Local energies of the fully frustrated transverse-field Ising ladder

Each cell n ∈ ℤ has two spins ½, with Pauli matrices (Xₙ, Yₙ, Zₙ) and (X′ₙ, Y′ₙ, Z′ₙ), and

H = Σₙ [−ZₙZₙ₊₁ + Z′ₙZ′ₙ₊₁ − ZₙZ′ₙ − 2 (Xₙ + X′ₙ)].

Bound the ground-state energy per cell, e, by Barta's inequality with Jastrow functions.

Bounds are rounded outwards (lower ones down, upper ones and ⟨H⟩ up). Gaps come from the printed bounds.

No off-diagonal element in the z basis is positive. The ground state is then nonnegative, so for any ψ > 0, e is an average of the local energy Hψ/ψ per cell over configurations, and at least its minimum. A pattern lists the sites in the order 1, 1′, 2, … and repeats.

For ψ = 1 the local energy is −5 on ↑↑, −3 on ↑↓, −6 on ↑↑↑↓, −2 on ↑↑↓↑ and −17/3 on ↑↑↑↑↑↓, and a search of all patterns finds nothing lower than −6.

For ψ = Πₙ u^((1/2) ZₙZ′ₙ) v^((1/2) ZₙZₙ₊₁) w^((1/2) Z′ₙZ′ₙ₊₁), lowering Zₙ multiplies ψ by u^(−Z′ₙ) v^(−Zₙ₋₁ − Zₙ₊₁); lowering Z′ₙ, by u^(−Zₙ) w^(−Z′ₙ₋₁ − Z′ₙ₊₁) (with the values before the move).

pattern | local energy | at u = 5/4, v = 5/4, w = 4/5
↑↑ | −1 − 2(u⁻¹v⁻² + u⁻¹w⁻²) | −4.5240
↑↓ | 1 − 2(uv⁻² + uw⁻²) | −4.5063
↑↑↑↓ | −2 − u⁻¹v⁻² − u⁻¹w² − uv⁻² − uw² | −4.6240
↑↑↓↑ | 2 − u⁻¹w⁻² − u⁻¹v² − uw⁻² − uv² | −4.4063
↑↑↓↓ | −1 − 2(u⁻¹w² + u⁻¹v²) | −4.5240
↑↓↓↑ | 1 − 2(uw² + uv²) | −4.5063

Each piece of the local energy depends on at most five consecutive spins, so a configuration is a path through overlapping words, and the lowest is a cycle. The table shows a few, including the lowest from a search of them all, the pattern ↑↑↑↓, so e ≥ −4.624.

A matrix-product state of bond dimension 32 gives e ≤ −4.3579. Each row below optimizes one factor for every product of z components of its type and of even degree. Distances count places in the order above. The factors printed above were simplified, so a row of the same type can do better. A gap is the distance to −4.3579 as a fraction of |e| ≈ 4.3579.

products | factors | e ≥ | gap | some lowest patterns | ⟨H⟩ in ψ | time
pairs, distance ≤ 1 | 2 | −6 | 38% | ↑↑↑↓ | −3.99999 | 0.01 s
pairs, distance ≤ 2 | 4 | −4.562 | 4.7% | ↑↑, ↑↓, ↑↑↑↓ | −4.3529 | 0.01 s
pairs, distance ≤ 3 | 6 | −4.562 | 4.7% | ↑↑, ↑↓, ↑↑↑↓ | −4.3487 | 0.01 s
pairs, distance ≤ 4 | 8 | −4.418 | 1.4% | ↑↑↑↓, ↑↑↑↑↓↓↓↓, ↑↑↑↓↑↑↓↑ | −4.35730 | 0.06 s
pairs, distance ≤ 5 | 10 | −4.414 | 1.3% | ↑↑↑↓, ↑↑↑↑↓↓↓↓, ↑↑↑↓↑↑↓↑ | −4.35736 | 0.07 s
pairs, distance ≤ 6 | 12 | −4.408 | 1.1% | ↑↓, ↓↑, ↑↑↑↓ | not computed | 0.3 s
degree ≤ 4, distance ≤ 3 | 8 | −4.562 | 4.7% | ↑↑, ↑↓, ↓↑ | −4.340 | 0.04 s
degree ≤ 4, distance ≤ 4 | 16 | −4.404 | 1.1% | ↑↑, ↑↑↑↓, ↑↑↓↓ | −4.35746 | 0.2 s

So local energies and that state give −4.404 ≤ e ≤ −4.3579. The lower bound comes from the optimized factors of the row “degree ≤ 4, distance ≤ 4”, by a separate certificate that is not printed. For comparison, locally translation-invariant density matrices on seven spins give e ≥ −4.385 (0.4 s), a gap of 0.0271, which is 1.7 times narrower than the 0.0461 of local energies. Altogether, with those density matrices, −4.385 ≤ e ≤ −4.3579.